Consistent marginals for the spin-1 XXZ J₁–J₂ chain with a field along x

Each site n ∈ ℤ has a spin Sₙ of length 1 (ħ = 1), and

H = Σₙ [SˣₙSˣₙ₊₁ + SʸₙSʸₙ₊₁ + 3 SᶻₙSᶻₙ₊₁ + 0.25 (SˣₙSˣₙ₊₂ + SʸₙSʸₙ₊₂) + 0.75 SᶻₙSᶻₙ₊₂ − Sˣₙ].

Bound the ground-state energy per site, e, by requiring a cluster's density matrix to look translation invariant.

Gaps and percentages come from the printed, rounded numbers, unless stated otherwise.

On S₁S₂S₃, sharing each term equally among its copies gives

K = (1/2) (Sˣ₁Sˣ₂ + Sʸ₁Sʸ₂ + Sˣ₂Sˣ₃ + Sʸ₂Sʸ₃) + (3/2) (Sᶻ₁Sᶻ₂ + Sᶻ₂Sᶻ₃) + (1/4) (Sˣ₁Sˣ₃ + Sʸ₁Sʸ₃) + (3/4) Sᶻ₁Sᶻ₃ − (1/3) (Sˣ₁ + Sˣ₂ + Sˣ₃),

whose translates add up to H. The lowest of the 27 levels of K is −2.6232. So e ≥ −2.624 (bounds are verified and rounded outwards). Averaged over translations, the true state has the same reduced density matrix (marginal) on S₁S₂ and S₂S₃, and minimizing ⟨K⟩ under that condition raises the bound to −2.488. To see what matters, each row below requires one more operator to have the same mean on all its copies in the cluster. Each was picked for its gain and simplicity, from up to 13 tried at that step.

operator | copies' means in the previous optimal density matrix | e ≥ | part of the full gain so far | lost if only this row is dropped (from unrounded values)
Sˣₙ | 0.47, −0.14, 0.47 | −2.523 | 74% | 10%
(Sᶻₙ)² | 0.953, 0.916, 0.953 | −2.495 | 95% | 10%
(Sˣₙ)² | 0.561, 0.540, 0.561 | −2.495 | 95% | 2%
Sˣₙ(Sˣₙ₊₁)² | 0.046, 0.024 | −2.494 | 96% | 1%
Sˣₙ(Sᶻₙ₊₁)² | 0.135, 0.143 | −2.493 | 96% | 0.6%
SˣₙSˣₙ₊₁ + SʸₙSʸₙ₊₁ | −0.365, −0.334 | −2.492 | 97% | 0.7%
(Sᶻₙ)²(Sˣₙ₊₁)² | 0.497, 0.491 | −2.491 | 98% | 0.6%

The multipliers of these conditions add terms that cancel between translates. Rounded, they give the certificate

K′ = 0.45 (Sˣ₁Sˣ₂ + Sʸ₁Sʸ₂) + 0.55 (Sˣ₂Sˣ₃ + Sʸ₂Sʸ₃) + 1.5 Sᶻ₁Sᶻ₂ + 1.5 Sᶻ₂Sᶻ₃ + 0.25 (Sˣ₁Sˣ₃ + Sʸ₁Sʸ₃) + 0.75 Sᶻ₁Sᶻ₃ − 0.05 Sˣ₁ − 0.73 Sˣ₂ − 0.22 Sˣ₃ + 0.32 (Sᶻ₁)² − 0.71 (Sᶻ₂)² + 0.39 (Sᶻ₃)² + 0.02 (Sˣ₁)² − 0.34 (Sˣ₂)² + 0.32 (Sˣ₃)² + 0.16 Sˣ₁(Sˣ₂)² − 0.16 Sˣ₂(Sˣ₃)² − 0.2 Sˣ₁(Sᶻ₂)² + 0.2 Sˣ₂(Sᶻ₃)² + 0.31 (Sᶻ₁)²(Sˣ₂)² − 0.31 (Sᶻ₂)²(Sˣ₃)².

The lowest of the 27 levels of K′ is −2.4926. So e ≥ −2.493. The last row's −2.491 uses the multipliers before rounding, and the full −2.488 uses all the conditions, in separate certificates.

Matrix-product states of bond dimension χ give e ≤ −2.4657 (χ = 2), −2.4686 (χ = 4) and −2.4688 (χ = 8 to 32). The best product state found has −2.3214, so the correlation energy is about 0.1474. The table's three lower bounds impose no condition, equal means for the terms of H, and equal marginals. The gap from the third to −2.4688 is given relative to the correlation energy.

cluster | states | no condition | terms of H | marginals | gap | time
S₁S₂S₃ | 27 | −2.624 | −2.523 | −2.488 | 13% | 0.3 s
S₁…S₄ | 81 | −2.572 | −2.487 | −2.4757 | 4.7% | 0.09 s

Hence −2.4757 ≤ e ≤ −2.4688. The lower bound comes from the marginals on S₁…S₄, by a separate certificate that is not printed. On S₁…S₄, operators outside H close 62% of the gap left at −2.487.

uncertified mean (a selection) | optimum on 3 spins | on 4 | trial state
SˣₙSˣₙ₊₁ + SʸₙSʸₙ₊₁ | −0.346 | −0.317 | −0.300
SᶻₙSᶻₙ₊₁ | −0.894 | −0.904 | −0.910
SˣₙSˣₙ₊₂ + SʸₙSʸₙ₊₂ | 0.053 | 0.044 | 0.059
SᶻₙSᶻₙ₊₂ | 0.867 | 0.877 | 0.885
Sˣₙ | 0.122 | 0.117 | 0.118
(Sᶻₙ)² | 0.937 | 0.942 | 0.946
(Sˣₙ)² | 0.530 | 0.529 | 0.528
Sˣₙ(Sˣₙ₊₁)² | 0.043 | 0.041 | 0.043

The optimum has entropy 1.19 bits on S₁S₂S₃ but 1.37 on S₁S₂, a drop that no translation-invariant state can have. On S₁…S₄ the drop is 0.20 bits.

With coefficient g on O = Sˣₙ, equal marginals within S₁…S₄ and freshly optimized trial states with χ ≤ 16 give:

g | e ≥ | e ≤ | product state | gap | ⟨O⟩ at the optimum | in the trial state
−0.25 | −2.428 | −2.413 | −2.254 | 9.4% | 0.019 | 0.029
−0.5 | −2.4346 | −2.4247 | −2.2679 | 6.3% | 0.041 | 0.058
−1 | −2.4757 | −2.4688 | −2.3214 | 4.7% | 0.117 | 0.118
−1.5 | −2.5492 | −2.5434 | −2.4107 | 4.4% | 0.178 | 0.180
−2 | −2.6545 | −2.6496 | −2.5357 | 4.3% | 0.244 | 0.245